The dipole polarizability of a well with a hard wall, in three dimensions

One particle moves in the 3D continuum with H = −½∇² + V and V = 40r²/(1 − r²)² − 15/(1 − r²) for r < 1, with a hard wall at r = 1. The positive function ψ = (1 − r²)⁵ solves Hψ = Eψ with E = 0, and so is the ground state. For W = r cos θ, bound α = 2⟨Wψ|(H − E)⁻¹|Wψ⟩/⟨ψ|ψ⟩ from both sides, using only averages in ψ. Bounds are rounded outwards. Widths are taken from the printed bounds; other table entries, intermediate steps and diagnostics use unrounded values.

As an exception, percentages come from the printed numbers.

The density ψ² has ⟨r²⟩ = 3/25 and ⟨r⁴⟩ = 1/45. With u = rψ′/ψ, ⟨u²⟩ = 25/6, ⟨u²r²⟩ = 7/6 and ⟨u²r⁴⟩ = 7/18, and by parts ⟨2urᵏ⟩ = −(k + 3)⟨rᵏ⟩. The angular factor Y = cos θ has mean square 1/3, and −r²∇²Y = 2Y.

For a trial response Fψ, the energy above E is ½⟨|∇F|²⟩, so Hylleraas's principle reads α ≥ ⟨4FW − |∇F|²⟩. With F = f(r)Y this is (1/3)⟨4fr − f′² − 2f²/r²⟩. The best multiple of r gives Kirkwood's α ≥ (1/3)×(6/25)²/3 = 4/625 = 0.0064. Adding r³ gives the matrix [3, 3/5; 3/5, 11/45] and source v = (6/25, 2/45), so f = 3r/35 − r³/35 and α ≥ (1/3)×(152/7875) = 152/23625 ≈ 0.0064338.

From above, take any flow J that carries the induced charge, −∇·(ψ²J) = 2ψ²W. Then ⟨4FW − |∇F|²⟩ = ⟨|J|² − |J − ∇F|²⟩, so α ≤ ⟨|J|²⟩ (Thomson's principle), with no need for a gap. For J = aY r̂ + br∇Y, any a(r) fixes 2b = 2r² + ra′ + (2 + 2u)a, and α ≤ (1/3)⟨a² + 2b²⟩. A purely angular flow gives α ≤ (2/3)⟨r⁴⟩ = 2/135 ≈ 0.01482. For a = c, the bound is (1/6)[4/45 − 2×(18/25)c + Bc²], with B = 4×(25/6) − 6 = 32/3. At c = 27/400 it is α ≤ 1813/270000 ≈ 0.006715. Two terms have B = [32/3, 34/15; 34/15, 32/45] and the source 3v, so a = 3/35 − 3r²/35 and α ≤ 152/23625 ≈ 0.0064339.

With n terms on each side (powers 1, 3, 5, 7, … in f, and one lower in a):
n | ms | α ≥ | α ≤ | width/α
1 | 0.7 | 0.00640 | 0.00672 | 5.0%
2 | 2 | 152/23625 | 152/23625 | 0

The bounds meet, so J = ∇F and α is exact. Kirkwood's value, 4/625, is 0.53% too low. Read backwards with the last row, Unsöld's α ≤ 2⟨W²⟩/Δ limits the gap Δ from E to this channel's spectrum to at most 12.44.